Binary alloy on the body-centred tetragonal lattice, with V₁, V₂, V₄ and V₅

The infinite body-centred tetragonal lattice consists of the integer points (x, y, z) with all three coordinates even or all odd, with metric R² = x² + y² + 3z². Each site has an occupation n = 0 or 1, and H = Σ V nᵢnⱼ, counting each pair once, with couplings labelled by symmetry class. A solute atom has n = 1, and a host atom n = 0.

class | R² | example | pairs per site
1 | 4 | (0,0,0) to (2,0,0) | 2
2 | 5 | (0,0,0) to (1,1,1) | 4
4 | 12 | (0,0,0) to (0,0,2) | 1
5 | 13 | (0,0,0) to (3,1,1) | 8

Bound the least energy per site E₀ at each concentration θ from 0 to 1/2, for (V₁, V₂, V₄, V₅) = (−5, 3, 2, −1), (10, 2, 10, 11), (3, 1, −1, 1), (6, 1, 1, 2), (5, 4, 1, 1) and (6, 3, 1, −2).

With spatial averages θ = ⟨n⟩ and P = ⟨nᵢnⱼ⟩, the energy per site is E = 2V₁P₁ + 4V₂P₂ + V₄P₄ + 8V₅P₅. An inequality that holds in every state of a small cluster can be averaged over all the cluster's symmetry images. That makes it a linear constraint on these moments in any configuration, periodic or not. Below, a, b, c, … are the values on a cluster's sites, in order, and brackets give the classes of their pairs. Coexisting domains of two structures attain the chord between their points (θ, E). Kanamori's method proves a chord to be E₀ by writing E minus the chord as a sum of nonnegative terms.

For (−5, 3, 2, −1), E = −10P₁ + 12P₂ + 2P₄ − 8P₅. A search of periodic cells suggests these structures, with moments (θ, P₁, P₂, P₄, P₅):
I: the pure host; (0, 0, 0, 0, 0); E = 0
II: solute atoms only where z ≡ 0 mod 3 (3-site cell, space group I4/mmm); (1/3, 1/3, 0, 0, 0); E = −10/3
III: solute atoms only where x ≡ 0 mod 2 (2-site cell, space group P4/mmm); (1/2, 1/2, 0, 1/2, 0); E = −4

On the triangle a (−2,0,0), b (0,0,0), c (1,1,1) [ab in class 1; bc in 2; ac in 5], the integer N = b+c−a has ⟨N⟩ = θ and ⟨N²⟩ = 3θ − 2P₁ + 2P₂ − 2P₅, so N(N−1) ≥ 0 gives L₁ = θ − P₁ + P₂ − P₅ ≥ 0.
Chord I–II is exact, as E + 10θ = 10L₁ + 2P₂ + 2P₄ + 2P₅ ≥ 0.
On (0,0,0), (2,0,0) [in class 1], L₂ = ⟨b(1−a)⟩ = θ − P₁ ≥ 0.
On the triangle a (0,0,0), b (1,1,1), c (0,0,2) [ab, bc in 2; ac in 4], (a+b+c−1)(a+b+c−2) ≥ 0 gives L₃ = 1 − 3θ + 2P₂ + P₄ ≥ 0.
Chord II–III is exact, as E − (−4θ − 2) = 8L₁ + 2L₂ + 2L₃ ≥ 0.

The formation energies E + 4θ are −2 (II) and −2 (III). A linear program at fixed θ also bounds E₀, starting from the range that the one-site moment leaves each term alone (Fréchet's inequalities). The table gives its bound at the θ of II and III as larger clusters are admitted, and the worst gap there, relative to the 3 by which III beats a random arrangement with the same θ, which has E = −1.

θ | 1/3 | 1/2 | gap
each term alone (Fréchet) | −6 | −9 | 167%
plus L on ≤ 3 sites | −10/3 | −4 | 0

For (10, 2, 10, 11), E = 20P₁ + 8P₂ + 10P₄ + 88P₅. The candidates are:
I: θ = 0, E = 0
IV: solute atoms only where x + y + z ≡ 0 mod 4 (4-site cell, space group I4/mmm); (1/4, 0, 0, 0, 0); E = 0
V: solute atoms only where x − y ≡ 0 mod 3 (3-site cell, space group Fmmm); (1/3, 0, 1/6, 1/3, 0); E = 14/3
III: θ = 1/2, E = 15

Chord I–IV is exact, as E = 20P₁ + 8P₂ + 10P₄ + 88P₅ ≥ 0.
On the tetrahedron a (3,1,−1), b (0,0,0), c (0,2,0), d (3,1,1) [bc in 1; ad in 4; ab, ac, bd, cd in 5], N = a+b+c+d has ⟨N⟩ = 4θ and ⟨N²⟩ = 4θ + 2P₁ + 2P₄ + 8P₅, so (N−1)(N−2) ≥ 0 gives L₄ = 1 − 4θ + P₁ + P₄ + 4P₅ ≥ 0.
On the tetrahedron a (0,0,0), b (0,2,0), c (1,1,1), d (3,1,1) [ab, cd in 1; ac, bc in 2; ad, bd in 5], N = a+b+c+d has ⟨N⟩ = 4θ and ⟨N²⟩ = 4θ + 4P₁ + 4P₂ + 4P₅, so (N−1)(N−2) ≥ 0 gives L₅ = 1 − 4θ + 2P₁ + 2P₂ + 2P₅ ≥ 0.
Chord IV–V is exact, as E − (56θ − 14) = 10L₄ + 4L₅ + 2P₁ + 40P₅ ≥ 0.
On (0,0,0), (0,0,2) [in class 4], L₆ = ⟨b(1−a)⟩ = θ − P₄ ≥ 0.
Chord V–III is exact, as E − (62θ − 16) = 12L₄ + 4L₅ + 2L₆ + 32P₅ ≥ 0.
The formation energies E − 126θ are −63/2 (IV), −112/3 (V) and −48 (III). At θ = 1/2 the linear program's bound, with Fréchet's inequalities always kept, drops from 15 to 4 without L₄. No other single L matters there.

For (3, 1, −1, 1), E = 6P₁ + 4P₂ − P₄ + 8P₅. The candidates are:
I: θ = 0, E = 0
VI: solute atoms only at (0,0,0), with periods (2,2,0), (2,−2,0), (0,0,2) (4-site cell, space group P4/mmm); (1/4, 0, 0, 1/4, 0); E = −1/4
V: θ = 1/3, E = 1/3
VII: solute atoms only where x − y ≡ 0 mod 4 (2-site cell, space group Cmmm); (1/2, 0, 1/4, 1/2, 1/4); E = 5/2

Chord I–VI is exact, as E + θ = L₆ + 6P₁ + 4P₂ + 8P₅ ≥ 0.
Chord VI–V is exact, as E − (7θ − 2) = 2L₅ + L₆ + 2P₁ + 4P₅ ≥ 0.
On (0,0,0), (0,2,0), (3,1,1) [ab in 1; ac, bc in 5], (a+b+c−1)(a+b+c−2) ≥ 0 gives L₇ = 1 − 3θ + P₁ + 2P₅ ≥ 0.
Chord V–VII is exact, as E − (13θ − 4) = 2L₅ + L₆ + 2L₇ ≥ 0.
The formation energies E − 17θ are −9/2 (VI), −16/3 (V) and −6 (VII). At θ = 1/2 the linear program's bound drops from 5/2 to 3/2 without L₅ and 2 without L₇. No other single L matters there.

For (6, 1, 1, 2), E = 12P₁ + 4P₂ + P₄ + 16P₅. The candidates are:
I: θ = 0, E = 0
IV: θ = 1/4, E = 0
V: θ = 1/3, E = 1
VIII: solute atoms only where x + y + z ≡ 0, 1 mod 4 (4-site cell, space group I4₁/amd); (1/2, 0, 1/4, 0, 1/4); E = 5

Chord I–IV is exact, as E = 12P₁ + 4P₂ + P₄ + 16P₅ ≥ 0.
Chord IV–V is exact, as E − (12θ − 3) = L₄ + 2L₅ + 7P₁ + 8P₅ ≥ 0.
Chord V–VIII is exact, as E − (24θ − 7) = L₄ + 2L₅ + 4L₇ + 3P₁ ≥ 0.
The formation energies E − 33θ are −33/4 (IV), −10 (V) and −23/2 (VIII). At θ = 1/2 the linear program's bound drops from 5 to 9/2 without L₅ and 4 without L₇. No other single L matters there.

For (5, 4, 1, 1), E = 10P₁ + 16P₂ + P₄ + 8P₅. The candidates are:
I: θ = 0, E = 0
IV: θ = 1/4, E = 0
III: θ = 1/2, E = 11/2

Chord I–IV is exact, as E = 10P₁ + 16P₂ + P₄ + 8P₅ ≥ 0.
On the tetrahedron a (0,0,0), b (2,0,0), c (1,−1,1), d (1,1,1) [ab, cd in 1; ac, ad, bc, bd in 2], N = a+b+c+d has ⟨N⟩ = 4θ and ⟨N²⟩ = 4θ + 4P₁ + 8P₂, so (N−1)(N−2) ≥ 0 gives L₈ = 1 − 4θ + 2P₁ + 4P₂ ≥ 0.
Chord IV–III is exact, as E − (22θ − 11/2) = L₄ + 2L₅ + (5/2)L₈ + 2P₂ ≥ 0.
The formation energies E − 35θ are −35/4 (IV) and −12 (III). At θ = 1/2 the linear program's bound drops from 11/2 to 9/2 without L₈. No other single L matters there.

For (6, 3, 1, −2), E = 12P₁ + 12P₂ + P₄ − 16P₅. The candidates are:
I: θ = 0, E = 0
IX: solute atoms only where 3x − y ≡ 0 mod 8 (4-site cell, space group Immm); (1/4, 0, 0, 1/4, 1/8); E = −7/4
X: solute atoms only where x + y + z ≡ 0 mod 3 (3-site cell, space group C2/m); (1/3, 0, 1/12, 0, 1/6); E = −5/3
VIII: θ = 1/2, E = −1

On a (−1,1,−1), b (1,1,−1), c (0,−2,0), d (−2,0,0), e (0,0,0), f (2,0,0), g (−2,2,0), k (0,2,0), l (2,2,0), m (−1,1,1), o (1,1,1), add these lines, whose means follow the arrows:
  2c + a + b + d + f + g + l + m + o → 10θ
  3(dg + fl) + de + ef + gk + kl − ce → 9P₁
  ad + ae + ag + ak + be + bf + bk + bl + dm + em + eo + fo + gm + km + ko + lo → 16P₂
  am + bo → 2P₄
  −2(ac + af + al + bc + bd + bg + cm + co + do + fm + go + lm) → −24P₅
  2(cd + cf) − (dk + eg + el + fk) → 0, in a further class 3, with R² = 8
  2(cg + cl) − 2(dl + fg) → 0, in a further class 7, with R² = 20
Over 2¹¹ states the least sum is 0, so L₉ = 10θ + 9P₁ + 16P₂ + 2P₄ − 24P₅ ≥ 0.
Chord I–IX is exact, as E + 7θ = (1/3)L₆ + (2/3)L₉ + 6P₁ + (4/3)P₂ ≥ 0.
On the sites of L₇, (a+b−c)(a+b−c−1) ≥ 0 gives L₁₀ = θ + P₁ − 2P₅ ≥ 0.
On a (−1,1,−1), b (0,0,0), c (2,0,0), d (0,2,0), e (2,2,0), f (−1,1,1), g (1,1,1), add:
  −(b + d + g) → −3θ
  2ce + bd → 3P₁
  ab + ad + bf + bg + cg + df + dg + eg → 8P₂
  af → P₄
  −(ac + ae + cf + ef) → −4P₅
Over 2⁷ states the least sum is −1, so L₁₁ = 1 − 3θ + 3P₁ + 8P₂ + P₄ − 4P₅ ≥ 0.
Chord IX–X is exact, as E − (θ − 2) = L₈ + 6L₁₀ + L₁₁ + P₁ ≥ 0.
On a (−1,1,−1), b (1,1,−1), c (0,0,0), d (2,0,0), e (0,2,0), f (2,2,0), g (−1,1,1), k (1,1,1), add:
  −2(b + c + e + k) → −8θ
  3df + ce → 4P₁
  ac + ae + bc + bd + be + bf + cg + ck + dk + eg + ek + fk → 12P₂
  2ag + bk → 3P₄
  −2(ad + af + dg + fg) → −8P₅
Over 2⁸ states the least sum is −3, so L₁₂ = 3 − 8θ + 4P₁ + 12P₂ + 3P₄ − 8P₅ ≥ 0.
Chord X–VIII is exact, as E − (4θ − 3) = 2L₈ + (20/3)L₁₀ + (1/3)L₁₂ ≥ 0.
The formation energies E − 9θ are −4 (IX), −14/3 (X) and −11/2 (VIII). At θ = 1/2 the linear program's bound drops from −1 to −5/3 without L₈, −19/6 without L₁₀ and −5/4 without L₁₂. No other single L matters there.

The searches whose results were kept took 0.5 s, with candidate clusters and inequalities already listed.